A conformal image of the disc, of degree 7

The region is the image of |z| < 1 under f = z + z²/20 + z⁴/20 + 3z⁵/50 + 3z⁷/70. Bound the lowest eigenvalue λ of the continuum −∇² with a hard wall.

Bounds are rounded outwards (lower ones down, upper ones up). Gaps and percentages come from the printed bounds.

Here f′ = 1 + z/10 + z³/5 + 3z⁴/10 + 3z⁶/10, and 1/10 + 1/5 + 3/10 + 3/10 ≤ 1, so Re f′ > 0 and f is one-to-one. Pulled back to the disc, with z = r exp(iθ), the problem is −∇²ψ = λ|f′|²ψ. The area is π(1 + 1/200 + 1/100 + 9/500 + 9/700) ≤ 1.04586π, so with j = 2.4048255…, Faber–Krahn gives λ ≥ j²/1.04586 ≥ 5.529. The trial state 1 − r² gives λ ≤ 1/(1/6 + 1/2400 + 1/3000 + 3/7000 + 1/5600) ≤ 5.952. The torsion function solves −∇²w₁ = |f′|² term by term:

source | term of w₁ | ∫source×w₁/π
1 | (1 − r²)/4 | 0.12707
r²/100 | (1 − r⁴)/1600 | 0.00043
r⁶/25 | (1 − r⁸)/1600 | 0.00051
9r⁸/100 | 9(1 − r¹⁰)/10000 | 0.00077
9r¹²/100 | 9(1 − r¹⁴)/19600 | 0.00041
r/5 × cos θ | (r − r³)/40 × cos θ | 0.00047
3r⁷/25 × cos θ | 3(r − r⁹)/2000 × cos θ | 0.00006
r⁴/25 × cos 2θ | (r² − r⁶)/800 × cos 2θ | 0.00001
9r¹⁰/50 × cos 2θ | 9(r² − r¹²)/7000 × cos 2θ | 0.00001
2r³/5 × cos 3θ | (r³ − r⁵)/40 × cos 3θ | 0.00030
3r⁵/50 × cos 3θ | 3(r³ − r⁷)/2000 × cos 3θ | 0.00003
3r⁹/25 × cos 3θ | 3(r³ − r¹¹)/2800 × cos 3θ | 0.00003
3r⁴/5 × cos 4θ | 3(r⁴ − r⁶)/100 × cos 4θ | 0.00030
3r⁷/50 × cos 5θ | 3(r⁵ − r⁹)/2800 × cos 5θ | 1×10⁻⁶
3r⁶/5 × cos 6θ | 3(r⁶ − r⁸)/140 × cos 6θ | 0.00011

The last column adds up to m₁ ≤ 0.13052. The disc with the same torsional rigidity πm₁ has a lower level (Kohler-Jobin), so λ ≥ j²/√(8m₁) ≥ 5.6595. Iterate −∇²wₙ₊₁ = |f′|²wₙ exactly, with mₙ = ∫|f′|²wₙ/π and m₀ = area/π. Then wₙ has the energy m₂ₙ₋₁/m₂ₙ, an upper bound, and the variance m₂ₙ₋₂/m₂ₙ − (m₂ₙ₋₁/m₂ₙ)². From below, Payne–Rayner's (∫ψ)² ≥ (4π/λ)∫ψ² gives λ²ⁿ⁺¹ ≥ 4/m₂ₙ, and Temple can use λ₂ ≥ 11, twice Faber–Krahn's bound (Krahn–Szegő).

n | m₂ₙ₋₁ | m₂ₙ | variance | Payne–Rayner | Temple | upper | Temple's gap/upper | time so far
1 | 0.1305141 | 0.02191554 | 12.26 | 5.6724 | 3.525 | 5.956 | 41% | 5 ms
2 | 0.003803602 | 0.0006638004 | 0.18 | 5.7017 | 5.695 | 5.7301 | 0.61% | 30 ms
3 | 0.0001159653 | 2.026308×10⁻⁵ | 0.0066 | 5.7079 | 5.7217 | 5.7230 | 0.023% | 0.1 s

The best mixtures of the first two, three and four iterates put λ in [5.707, 5.724], [5.722651, 5.722701] and [5.722696, 5.722697]. Against the last upper bound, Faber–Krahn is 3.4% too low, and Kohler-Jobin 1.1%.